The anatomy of a DQG certificate for ClNF with F–N–Cl at 150°, (15e, 10o)

The model geometry is Cs, with these bond lengths in Å: N–F 1.33; N–Cl 1.71. Angle: Cl–N–F 107°. From there the angle F–N–Cl is set to 150°. H is the Coulomb Hamiltonian of 15 electrons in the 10 natural orbitals of a ²A″ CASSCF/cc-pVDZ solution, with 9 inner orbitals (8 a′, 1 a″) kept full. This finite model is defined by its integrals in double precision, and its lower bounds say nothing about the continuum.

Orbitals (Cs labels; main atomic weights):
1 (a′): mixed; Cl 3p 65%, N 2s 18%
2 (a′): mixed; F 2p 52%, Cl 3p 22%
3 (a″): nonbonding π; F 2p 60%, Cl 3p 40%
4 (a′): mixed; N 2s 44%, F 2p 39%
5 (a″): π(N–F, N–Cl); Cl 3p 52%, F 2p 32%
6 (a′): σ(N–F); F 2p 58%, N 2p 30%
7 (a′): σ(N–Cl); N 2p 52%, Cl 3p 40%
8 (a″): π*(N–F, N–Cl); N 2p 83%, F 2p 8%
9 (a′): σ*(N–F, N–Cl); Cl 3p 34%, N 2p 34%, N 2s 14%
10 (a′): σ*(N–F, N–Cl); N 2p 57%, F 2p 20%

The determinant Φ with occupations |2222222100⟩ and unpaired spins up lies at −613.1515 hartree. E is H's lowest doublet eigenvalue, in millihartree (mEh) from there, and −E will be called the correlation energy. Which spin and symmetry blocks of the D, Q and G conditions carry the lower bound, and which squares hold its slack?

Energy bounds are rounded outwards (lower ones down, upper ones up). The gaps and percentages that follow come from the printed numbers, except the channels' shares in Φ and Ψ, which are rounded to add up to 100%.

⟨H⟩ is linear in the one- and two-electron density matrices (the moments), so its minimum under conditions that every state obeys is a lower bound, here certified in interval arithmetic. The minimizing moments are called the optimum. With annihilators a, occupations n = a†a and their total N, ⟨B†B⟩ ≥ 0 for any linear combination B of monomials aa (D), a†a† (Q) or a†a (G). The moments are averaged over the doublet (Φ's and Ψ's below, too), and obey the sum rules ⟨S²⟩ = 3/4 and ⟨X(N − 15)⟩ = 0 for X = 1 or a†a. So the 15 electrons form 63/2 singlet and 147/2 triplet pairs, and the 5 holes 4 and 6. The singlet operators are P(p,q) = (a_p↑a_q↓ + a_q↑a_p↓)/√2, P(p,p) = a_p↑a_p↓ and C(p,q) = (a†_p↑a_q↑ + a†_p↓a_q↓)/√2, and the triplets are represented by R(p,q) = a_p↑a_q↑ and M(p,q) = a†_p↑a_q↓. Each condition thus splits into a singlet and a triplet channel, which are matrices with a row for each operator.

Full CI (1,634 ²A″ functions) gives a state Ψ with the leading weights |2222222100⟩ 0.919, |2222220120⟩ 0.022, |2222211111⟩ 0.0077, |2222121210⟩ 0.0065, |2222202102⟩ 0.0055, |2222202111⟩ 0.0039 and occupations 1.998, 1.995, 1.992, 1.990, 1.988, 1.951, 1.926, 1.019, 0.094, 0.048. Ψ proves E ≤ −105.77 and is numerically exact, so a lower bound's gap to that is its own slack. DQG gives E ≥ −121.35 in 2.2 s, a gap of 15.58 mEh, or 15% of the correlation energy.

The multipliers found write H − L = Σ w B†B, with L the bound and w ≥ 0 in mEh, up to the sum rules and the spin average. So in Φ the squares add up to −L = 121.35 mEh. These are the largest, with the leading terms of each normalized B (all such details are uncertified).
block | terms of B that annihilate Φ | its other terms | w | ⟨B†B⟩ in Φ | product
G singlet A′ | 0.51 C(6,10) − 0.39 C(6,9) − 0.25 C(9,10) + … | 0.18 C(6,6) − 0.15 C(7,7) − 0.12 C(8,8) − 0.12 C(1,1) + 0.09 C(3,3) + … | 1581 | 0.024 | 37.9
G singlet A′ | 0.50 C(7,9) + 0.36 C(6,10) + 0.30 C(5,8) + … | −0.16 C(8,8) + 0.14 C(9,7) − 0.13 C(6,6) + 0.10 C(8,5) + 0.09 C(5,5) + … | 1045 | 0.033 | 34.5
G triplet A′ | 0.52 M(4,9) + 0.51 M(6,10) + 0.28 M(2,10) + … | 0.09 M(8,8) − 0.07 M(9,7) − 0.06 M(10,6) + 0.04 M(9,6) − 0.02 M(8,5) + … | 676 | 0.015 | 10.1
Q singlet A′ | 0.54 P†(2,4) − 0.41 P†(1,1) − 0.39 P†(1,4) + … | −0.08 P†(10,10) − 0.07 P†(9,9) − 0.02 P†(9,10) | 541 | 0.011 | 5.95
That is 73% of the sum.

In Ψ they add up to the gap, and the bound would be exact if every B annihilated Ψ. These are the largest there.
block | terms of B that annihilate Φ | its other terms | w | ⟨B†B⟩ in Ψ | product
G singlet A′ | 0.51 C(6,10) − 0.39 C(6,9) − 0.25 C(9,10) + … | 0.18 C(6,6) − 0.15 C(7,7) − 0.12 C(8,8) − 0.12 C(1,1) + 0.09 C(3,3) + … | 1581 | 0.00077 | 1.22
G singlet A′ | 0.50 C(7,9) + 0.36 C(6,10) + 0.30 C(5,8) + … | −0.16 C(8,8) + 0.14 C(9,7) − 0.13 C(6,6) + 0.10 C(8,5) + 0.09 C(5,5) + … | 1045 | 0.0011 | 1.15
G triplet A′ | 0.52 M(4,9) + 0.51 M(6,10) + 0.28 M(2,10) + … | 0.09 M(8,8) − 0.07 M(9,7) − 0.06 M(10,6) + 0.04 M(9,6) − 0.02 M(8,5) + … | 676 | 0.0015 | 1.01
Q singlet A′ | 0.54 P†(2,4) − 0.41 P†(1,1) − 0.39 P†(1,4) + … | −0.08 P†(10,10) − 0.07 P†(9,9) − 0.02 P†(9,10) | 541 | 0.0015 | 0.812
That is 27% of the sum.

Each channel's share of those two sums, over all its squares before rounding, and the bound without it:
channel | rows | in Φ | in Ψ | E ≥ without it | factor on the gap
D singlet | 55 | 2% | 2% | −123.60 | ×1.14
D triplet | 45 | < 1% | < 1% | −121.35 | ×1.00
Q singlet | 55 | 15% | 22% | −170.4 | ×4.15
Q triplet | 45 | 3% | 15% | −135.2 | ×1.89
G singlet | 100 | 64% | 37% | −372 | ×17.1
G triplet | 100 | 16% | 24% | −132.9 | ×1.74

Without the G singlet, the optimum violates G, for example on orbitals 9, 10 [σ*(N–F, N–Cl)]. For B = a†₉↑a₁₀↑, B†B = (1−n₉↑)n₁₀↑ = n₁₀↑ − n₉↑n₁₀↑ has the mean 0.021 in Ψ, but −0.033 in that optimum.

Without the Q singlet, the optimum violates Q, for example on orbital 8 [π*(N–F, N–Cl)]. For B = a†₈↑a†₈↓, B†B = (1−n₈↑)(1−n₈↓) = 1 − n₈↑ − n₈↓ + n₈↑n₈↓ has the rounded mean 0.000 in Ψ, but −0.050 in that optimum.

Without the Q triplet, the optimum violates Q, for example on orbitals 4 [mixed], 7 [σ(N–Cl)] and 9 [σ*(N–F, N–Cl)]. Take B₁ = a†₄↑a†₉↑ and B₂ = a†₇↑a†₉↑.
rounded mean of | Ψ | optimum
B₁†B₁ = (1−n₄↑)(1−n₉↑) = 1 − n₄↑ − n₉↑ + n₄↑n₉↑ | 0.003 | 0.008
B₂†B₂ = (1−n₇↑)(1−n₉↑) = 1 − n₇↑ − n₉↑ + n₇↑n₉↑ | 0.006 | 0.008
B₁†B₂ = −(1 − n₉↑)a†₇↑a₄↑ | −0.001 | −0.018
In the last column the cross term's size exceeds the Cauchy–Schwarz limit √(0.008×0.008) = 0.008. For B = B₁ + B₂, ⟨B†B⟩ = 0.008 + 0.008 − 2×0.018 = −0.020, against 0.007 in Ψ.

Without the G triplet, the optimum violates G, for example on orbital 10 [σ*(N–F, N–Cl)]. For B = a†₁₀↑a₁₀↓, B†B = (1−n₁₀↑)n₁₀↓ = n₁₀↓ − n₁₀↑n₁₀↓ has the mean 0.013 in Ψ, but −0.007 in that optimum.

Without the D singlet, the optimum violates D, for example on orbitals 8 [π*(N–F, N–Cl)] and 9 [σ*(N–F, N–Cl)]. Take B₁ = a₈↓a₈↑ and B₂ = a₉↓a₉↑.
rounded mean of | Ψ | optimum
B₁†B₁ = n₈↑n₈↓ | 0.019 | 0.022
B₂†B₂ = n₉↑n₉↓ | 0.029 | 0.021
B₁†B₂ = a†₈↑a†₈↓a₉↓a₉↑ | 0.000 | −0.058
In the last column the cross term's size exceeds the Cauchy–Schwarz limit √(0.022×0.021) = 0.021. For B = B₁ + B₂, ⟨B†B⟩ = 0.022 + 0.021 − 2×0.058 = −0.073, against 0.048 in Ψ.

Dropping a single symmetry block of G gives these lower bounds, and factors on the gap.
symmetry | rows | singlet | triplet
A′ | 58 | −369 (×16.9) | −132.5 (×1.72)
A″ | 42 | −123.97 (×1.17) | −122.00 (×1.04)